The vorticity at which a superconducting disc nucleates in a non-uniform field

The linearized Ginzburg–Landau operator H = (−i∇ − A)² − 6r² acts on the continuum disc r < 1, with ∂ψ/∂r = 0 at r = 1. The field is B = 4 − 4r², plus a line of 0.25 flux quanta at the centre, where ψ vanishes, so A_φ = 0.25/r + 2r − r³. Which angular factor e^(imφ) has the lowest level E, and what is E?

Bounds are rounded outwards (lower ones down, upper ones up). Gaps come from the printed numbers.

The enclosed flux is Φ = 0.25 + 2r² − r⁴ quanta, and sector m has the potential (m − Φ)²/r² − 6r². Since 0.25 ≤ Φ ≤ 1.25, any m < 0 or m > 2 has a higher potential everywhere than the nearer of those two, and can't be lowest. Put x = r² and write the radial function as r^|m − 0.25| f(x). For f > 0 obeying the boundary conditions, a sector's lowest level lies within the range of Hf/f (Barta). When its numerator and denominator are expanded in x^j(1 − x)^(n − j), with n the larger degree, Hf/f is a weighted mean of the ratios of their coefficients. Numerical solutions suggest separating the sectors at −1.6.

m = 1: Hf = [−8x f″ − 14f′ − (6 + x + 8x² − 2x³)f]/2, with f′(1) = −(3/8)f(1).
  f = 9 + x − 2x², f′ = 1 − 4x,
  Hf/f = (−68 + 73x − 61x² + 12x³ + 18x⁴ − 4x⁵)/(18 + 2x − 4x²).
The ratios are −68/18 ≈ −3.78, −267/92 ≈ −2.90, −449/184 ≈ −2.44, −413/180 ≈ −2.29, −189/86 ≈ −2.20, −30/16 ≈ −1.88, all below −1.6.

m = 0: Hf = [−8x f″ − 10f′ + (2 − 5x − 8x² + 2x³)f]/2, with f′(1) = −(1/8)f(1).
  f = 7 + 2x − x³, f′ = 2 − 3x²,
  Hf/f = (−6 − 31x + 12x² − 4x³ + 9x⁴ + 8x⁵ − 2x⁶)/(14 + 4x − 2x³).
The ratios are −6/14 ≈ −0.43, −67/88 ≈ −0.76, −233/230 ≈ −1.01, −386/318 ≈ −1.21, −331/244 ≈ −1.36, −129/98 ≈ −1.32, −14/16 ≈ −0.88, all above −1.6.

m = 2: Hf = [−8x f″ − 22f′ − (14 − 3x + 8x² − 2x³)f]/2, with f′(1) = −(7/8)f(1).
  f = 16 − 9x + x², f′ = −9 + 2x,
  Hf/f = (−26 + 114x − 169x² + 107x³ − 26x⁴ + 2x⁵)/(32 − 18x + 2x²).
The ratios are −26/32 ≈ −0.81, −16/142 ≈ −0.11, 27/250 ≈ 0.11, 24/218 ≈ 0.11, 7/94 ≈ 0.07, 2/16 ≈ 0.13, all above −1.6.

So the ground state has m = 1. Polynomials fitted to flatten Hf/f about the numerical energies, checked exactly, for it and for m = 0, which lies about 1.33 higher:
degree | E ≥ | E ≤ | m = 0 level ≥ | ≤ | E's gap/splitting | seconds
3 | −2.45 | −2.31 | −1.12 | −0.97 | 0.11 | 0.01
4 | −2.3840 | −2.3798 | −1.067 | −1.044 | 0.0032 | 0.02
6 | −2.38194 | −2.38181 | −1.05618 | −1.05594 | 9.8e-5 | 0.02
8 | −2.38187874 | −2.38187840 | −1.0560622 | −1.0560608 | 2.6e-7 | 0.03

The candidate sectors' lowest levels are about −1.056 (m = 0), −2.382 (m = 1) and 0.038 (m = 2).

The lowest sector as B is scaled, with the flux line fixed:
factor | m | lower | upper
0.3 | 0 | −2.4656 | −2.4655
0.55 | 1 | −2.1704 | −2.1703
0.85 | 1 | −2.3574 | −2.3573
1 | 1 | −2.3819 | −2.3818
1.1 | 1 | −2.3729 | −2.3728
So E is lower at factor 0.85 than at 0.55, although the field is stronger.